A one-dimensional mixture of four Bose gases and one Fermi gas with contact repulsion

Spinless particles fill an infinite line, with ħ = 1, total density 1 and pair potentials λc δ(x − x′). We bound the ground-state energy per particle, E, at λ = 0.05, 0.1, 0.5 and 2.

Species | Density | Mass | c with A | c with B | c with C | c with D | c with E
A (boson) | 0.2 | 1 | 8 | 4 | 3 | 6 | 1
B (boson) | 0.3 | 1.25 | 4 | 4 | 2 | 0 | 0
C (boson) | 0.3 | 1 | 3 | 2 | 3 | 1 | 0
D (boson) | 0.1 | 1 | 6 | 0 | 1 | 6 | 1
E (fermion) | 0.1 | 2 | 1 | 0 | 0 | 1 | –

Bounds on E and e(γ) are rounded outwards (lower ones down, upper ones up). Gaps come from the printed numbers.

A Lieb–Liniger gas of density n, inverse mass μ and coupling g has the energy density μn³e(γ)/2, with γ = g/(μn). Here e rises from γ at weak coupling to π²/3, and is enclosed from its integral equation, at the unrounded γ. The lowest state of any symmetry is bosonic, so this is a lower bound for any set of species that share μ and g. Split H into such pieces, where the μ's of those that hold a species add to at most its 1/mass, and the g's of those that hold a pair to at most its λc. The pieces' energies add to a lower bound. Like fermions never meet, so their coupling counts as ∞.

λ | Piece | n | μ | g | γ | e(γ) ≥ | Energy
0.05 | ABC | 0.8 | 0.42 | 0.1 | 0.298 | 0.2344 | 0.02520
0.05 | ACD | 0.6 | 0.15 | 0.05 | 0.556 | 0.3995 | 0.00647
0.05 | ADE | 0.4 | 0.076 | 0.05 | 1.64 | 0.9198 | 0.00224
0.05 | AB | 0.5 | 0.24 | 0.1 | 0.833 | 0.5547 | 0.00832
0.05 | AD | 0.3 | 0.111 | 0.1 | 3.00 | 1.352 | 0.00203
0.05 | D | 0.1 | 0.663 | 0.1 | 1.51 | 0.8656 | 0.00029
0.05 | E | 0.1 | 0.424 | ∞ | ∞ | 3.289 | 0.00070
So E ≥ 0.0452. Unused coupling: AD 0.1.
0.1 | ABC | 0.8 | 0.45 | 0.2 | 0.556 | 0.3995 | 0.04602
0.1 | ACD | 0.6 | 0.15 | 0.1 | 1.11 | 0.6923 | 0.01122
0.1 | ADE | 0.4 | 0.076 | 0.1 | 3.29 | 1.425 | 0.00347
0.1 | AB | 0.5 | 0.24 | 0.2 | 1.67 | 0.9283 | 0.01392
0.1 | AD | 0.3 | 0.0835 | 0.2 | 7.98 | 2.144 | 0.00242
0.1 | D | 0.1 | 0.6905 | 0.2 | 2.90 | 1.324 | 0.00046
0.1 | E | 0.1 | 0.424 | ∞ | ∞ | 3.289 | 0.00070
So E ≥ 0.0782. Unused coupling: AD 0.2.
0.5 | ABC | 0.8 | 0.58 | 1 | 2.16 | 1.1029 | 0.1638
0.5 | ACD | 0.6 | 0.2 | 0.42 | 3.50 | 1.4753 | 0.0319
0.5 | AB | 0.5 | 0.218 | 1 | 9.17 | 2.2487 | 0.0306
0.5 | CD | 0.4 | 0.218 | 0.0791 | 0.907 | 0.59281 | 0.0041
0.5 | DE | 0.2 | 0.5 | 0.5 | 5.00 | 1.7688 | 0.0035
0.5 | A | 0.2 | 0.002 | 1.58 | 3950 | 3.2865 | 0.00003
0.5 | C | 0.3 | 0.002 | 0.0009 | 1.50 | 0.86226 | 0.00002
0.5 | D | 0.1 | 0.082 | 2.0009 | 244 | 3.2365 | 0.0001
So E ≥ 0.234. Unused coupling: AC 0.08, AD 2.58, AE 0.5, CD 0.0009.
2 | ABC | 0.8 | 0.8 | 4 | 6.25 | 1.951 | 0.3996
2 | ACD | 0.6 | 0.2 | 2 | 16.7 | 2.630 | 0.0568
2 | DE | 0.2 | 0.5 | 2 | 20.0 | 2.724 | 0.0054
2 | D | 0.1 | 0.3 | 8 | 267 | 3.241 | 0.0005
So E ≥ 0.462. Unused coupling: AA 10, AB 4, AD 10, AE 2, BB 4.

From above, a group of species shares one Lieb–Liniger wavefunction, with μ averaged over its particles and g over its pairs. Groups that overlap are independent, and add the mean field λc n n′ for each two of their species. Separate domains divide the line; n is then the density inside one, and its energy is weighted by its share.

λ | Group | Domain (share) | n | μ | g | γ | e(γ) ≤ | Energy
0.05 | A | 1 (0.33) | 20/33 | 1 | 0.4 | 0.660 | 0.4604 | 0.01691
0.05 | BC | 2 (0.67) | 60/67 | 0.9 | 0.1375 | 0.171 | 0.1426 | 0.03088
0.05 | D | 2 (0.67) | 10/67 | 1 | 0.3 | 2.01 | 1.054 | 0.00117
0.05 | E | 2 (0.67) | 10/67 | 0.5 | ∞ | ∞ | 3.290 | 0.00183
Mean field adds 0.00299, so E ≤ 0.0538.
0.1 | A | 1 (0.33) | 20/33 | 1 | 0.8 | 1.32 | 0.7867 | 0.02890
0.1 | BC | 2 (0.67) | 60/67 | 0.9 | 0.275 | 0.341 | 0.2642 | 0.05721
0.1 | D | 2 (0.67) | 10/67 | 1 | 0.6 | 4.02 | 1.589 | 0.00177
0.1 | E | 2 (0.67) | 10/67 | 0.5 | ∞ | ∞ | 3.290 | 0.00183
Mean field adds 0.00597, so E ≤ 0.0957.
0.5 | A | 1 (0.31) | 20/31 | 1 | 4 | 6.20 | 1.946 | 0.0810
0.5 | BC | 2 (0.69) | 20/23 | 0.9 | 1.375 | 1.76 | 0.9627 | 0.1965
0.5 | D | 2 (0.69) | 10/69 | 1 | 3 | 20.7 | 2.741 | 0.0029
0.5 | E | 2 (0.69) | 10/69 | 0.5 | ∞ | ∞ | 3.290 | 0.0017
Mean field adds 0.0290, so E ≤ 0.312.
2 | A | 1 (0.27) | 20/27 | 1 | 16 | 21.6 | 2.761 | 0.1515
2 | B | 2 (0.37) | 30/37 | 0.8 | 8 | 12.3 | 2.453 | 0.1935
2 | D | 2 (0.37) | 10/37 | 1 | 12 | 44.4 | 3.014 | 0.0110
2 | C | 3 (0.36) | 5/6 | 1 | 6 | 7.20 | 2.065 | 0.2151
2 | E | 3 (0.36) | 5/18 | 0.5 | ∞ | ∞ | 3.290 | 0.0063
So E ≤ 0.578.

Method | λ = 0.05 | λ = 0.1 | λ = 0.5 | λ = 2
E ≥, pieces of one species (0.04 s per λ) | 0.0166 | 0.0267 | 0.060 | 0.083
E ≥, pieces of up to two species (0.1 s) | 0.0347 | 0.0593 | 0.161 | 0.272
E ≥, pieces of up to three species (0.2 s) | 0.0452 | 0.0782 | 0.234 | 0.462
E ≥, pieces of up to four species (0.2 s) | 0.0452 | 0.0782 | 0.234 | 0.462
E ≥, pieces of up to five species (0.2 s) | 0.0452 | 0.0782 | 0.234 | 0.462
E ≤, all independent | 0.0557 | 0.1048 | 0.451 | 1.644
E ≤, one group | 1.4640 | 1.4640 | 1.464 | 1.464
E ≤, all apart | 0.1134 | 0.1913 | 0.560 | 1.020
E ≤, best grouping | 0.0538 | 0.0957 | 0.312 | 0.578
best gap/upper bound | 16% | 18% | 25% | 20%